Casimir bounds for a Heisenberg magnet on an open chain of nine sites

Site i has spin sᵢ and spin vector Sᵢ (ħ = 1). Enclose the lowest eigenvalue E₀ of
  (a) H = S₁·S₂ + 3S₂·S₃ + 3S₃·S₄ + 3S₄·S₅ + 2S₅·S₆ + 3S₆·S₇ + 2S₇·S₈ + 3S₈·S₉, with spin 1/2 on sites 1, 4, 6 and 9; 1 on sites 2, 3, 5, 7 and 8
  (b) H = S₁·S₂ + S₂·S₃ + S₃·S₄ + S₄·S₅ + S₅·S₆ + S₆·S₇ + S₇·S₈ + S₈·S₉, with spin 1 on sites 1 and 9; 1/2 on sites 2, 3, 4, 5, 6, 7 and 8
  (c) H = −S₁·S₂ + 2S₂·S₃ + 2S₃·S₄ − S₄·S₅ − S₅·S₆ + 2S₆·S₇ + 2S₇·S₈ − S₈·S₉, with all spins 1
  (d) H = S₁·S₂ + 2S₂·S₃ + 2S₃·S₄ + 2S₄·S₅ + 2S₅·S₆ + 2S₆·S₇ + 2S₇·S₈ + S₈·S₉, with spin 1 on sites 1, 2, 3, 5, 7, 8 and 9; 1/2 on sites 4 and 6

Bounds are rounded outwards (lower ones down, upper ones up). Percentages come from the rounded numbers as printed.

(a) Giving each term its own lowest eigenvalue, E₀ ≥ −25. Larger blocks can do better, and the addition of angular momenta solves some of them.

If the spins of two groups of sites add up to p ≥ q, the scalar product of their spin vectors is at least −q(p + 1). Allowing stars (a site with some of its neighbours), write H as the sum of the left sides in
  2S₂·S₃ ≥ −2·1·2 = −4
  S₆·S₇ ≥ −(1/2)·2 = −1
  S₈·S₉ ≥ −1
  S₂·(S₁ + S₃) ≥ −1·(5/2) = −5/2
  3S₄·(S₃ + S₅) ≥ −3·(1/2)·3 = −9/2
  2S₆·(S₅ + S₇) ≥ −2·(1/2)·3 = −3
  2S₈·(S₇ + S₉) ≥ −2·1·(5/2) = −5
The shared terms add up: 2 + 1 = 3 for S₂·S₃; 1 + 2 = 3 for S₆·S₇, S₈·S₉. So E₀ ≥ −21.

For an upper bound, take the state with
  S₂ + S₄ (spin 3/2) and S₃ + S₅ (spin 2) coupled to spin 1/2 down, with scalar product −9/2 and ⟨S₂ᶻ⟩ = 1/3, ⟨S₃ᶻ⟩ = ⟨S₅ᶻ⟩ = −1/2, ⟨S₄ᶻ⟩ = 1/6
  S₇ + S₉ (spin 3/2) and S₆ + S₈ (spin 3/2) coupled to spin 0, with scalar product −15/4
  S₁ᶻ = −1/2
In a group of sites at its largest spin p, Sᵢ acts as sᵢ/p times the group's spin, and an inner bond gives sᵢsⱼ. The moments follow from a rule: if spins p and q are coupled to total spin S with Sᶻ = S, the first has the mean z component [S(S+1) + p(p+1) − q(q+1)]/(2S + 2). A bond between separate factors of the state gives ⟨Sᵢᶻ⟩⟨Sⱼᶻ⟩. This gives ⟨H⟩ = (−1/2)·(1/3) + 3·(−3/2) + 3·(−3/4) + 3·(−3/4) + 3·(−5/6) + 2·(−5/3) + 3·(−5/6) = −35/2 = −17.5.

Hence −21 ≤ E₀ ≤ −17.5, a gap of 20% of the trial energy's depth below the spectrum's mean (at 0). Numerically (uncertified) E₀ ≈ −19.4289, so the upper bound has 55% of the slack.

(b) Term by term, E₀ ≥ −13/2.

Allowing stars, write H as the sum of the left sides in
  S₂·(S₁ + S₃) ≥ −(1/2)·(5/2) = −5/4
  S₄·(S₃ + S₅) ≥ −1
  S₆·(S₅ + S₇) ≥ −1
  S₈·(S₇ + S₉) ≥ −5/4
So E₀ ≥ −9/2 = −4.5.

For an upper bound, take the state with
  S₁ and S₂ coupled to spin 1/2 up, with scalar product −1 and ⟨S₁ᶻ⟩ = 2/3, ⟨S₂ᶻ⟩ = −1/6
  S₅ + S₇ (spin 1) and S₆ coupled to spin 1/2 up, with scalar product −1 and ⟨S₅ᶻ⟩ = ⟨S₇ᶻ⟩ = 1/3, ⟨S₆ᶻ⟩ = −1/6
  S₉ and S₈ coupled to spin 1/2 up, with scalar product −1 and ⟨S₈ᶻ⟩ = −1/6, ⟨S₉ᶻ⟩ = 2/3
  the singlet S₃·S₄ = −3/4
This gives ⟨H⟩ = −1 − 3/4 − 1/2 − 1/2 + (1/3)·(−1/6) − 1 = −137/36 ≤ −3.8055.

Hence −4.5 ≤ E₀ ≤ −3.8055, a gap of 18% of the trial energy's depth below the spectrum's mean (at 0). Numerically E₀ ≈ −4.2536, so the upper bound has 65% of the slack.

(c) Term by term, E₀ ≥ −20.

Allowing stars, write H as the sum of the left sides in
  −S₁·S₂ ≥ −1
  −S₄·S₅ ≥ −1
  −S₅·S₆ ≥ −1
  −S₈·S₉ ≥ −1
  2S₃·(S₂ + S₄) ≥ −2·1·3 = −6
  2S₇·(S₆ + S₈) ≥ −6
So E₀ ≥ −16.

For an upper bound, take the state with
  S₂ + S₄ (spin 2) and S₃ coupled to spin 1 up, with scalar product −3 and ⟨S₂ᶻ⟩ = ⟨S₄ᶻ⟩ = 3/4, ⟨S₃ᶻ⟩ = −1/2
  S₇ and S₆ + S₈ (spin 2) coupled to spin 1 up, with scalar product −3 and ⟨S₆ᶻ⟩ = ⟨S₈ᶻ⟩ = 3/4, ⟨S₇ᶻ⟩ = −1/2
  S₁ᶻ = S₅ᶻ = S₉ᶻ = 1
This gives ⟨H⟩ = −3/4 + 2·(−3/2) + 2·(−3/2) − 3/4 − 3/4 + 2·(−3/2) + 2·(−3/2) − 3/4 = −15.

Hence −16 ≤ E₀ ≤ −15, a gap of 6.7% of the trial energy's depth below the spectrum's mean (at 0). Numerically E₀ ≈ −15.3137, so the lower bound has 69% of the slack.

(d) Term by term, E₀ ≥ −20.

Allowing stars, write H as the sum of the left sides in
  S₂·(S₁ + S₃) ≥ −1·3 = −3
  S₃·(S₂ + S₄) ≥ −1·(5/2) = −5/2
  S₄·(S₃ + S₅) ≥ −(1/2)·3 = −3/2
  S₅·(S₄ + S₆) ≥ −1·2 = −2
  S₆·(S₅ + S₇) ≥ −3/2
  S₇·(S₆ + S₈) ≥ −5/2
  S₈·(S₇ + S₉) ≥ −3
Here 1 + 1 = 2 for S₂·S₃, S₃·S₄, S₄·S₅, S₅·S₆, S₆·S₇, S₇·S₈. So E₀ ≥ −16.

For an upper bound, take the state with
  S₂ and S₁ + S₃ (spin 2) coupled to spin 1 up, with scalar product −3 and ⟨S₁ᶻ⟩ = ⟨S₃ᶻ⟩ = 3/4, ⟨S₂ᶻ⟩ = −1/2
  S₄ + S₆ (spin 1) and S₅ coupled to spin 0, with scalar product −2
  S₈ and S₇ + S₉ (spin 2) coupled to spin 1 up, with scalar product −3 and ⟨S₇ᶻ⟩ = ⟨S₉ᶻ⟩ = 3/4, ⟨S₈ᶻ⟩ = −1/2
This gives ⟨H⟩ = −3/2 + 2·(−3/2) + 2·(−1) + 2·(−1) + 2·(−3/2) − 3/2 = −13.

Hence −16 ≤ E₀ ≤ −13, a gap of 23% of the trial energy's depth below the spectrum's mean (at 0). Numerically E₀ ≈ −14.6404, so the upper bound has 55% of the slack.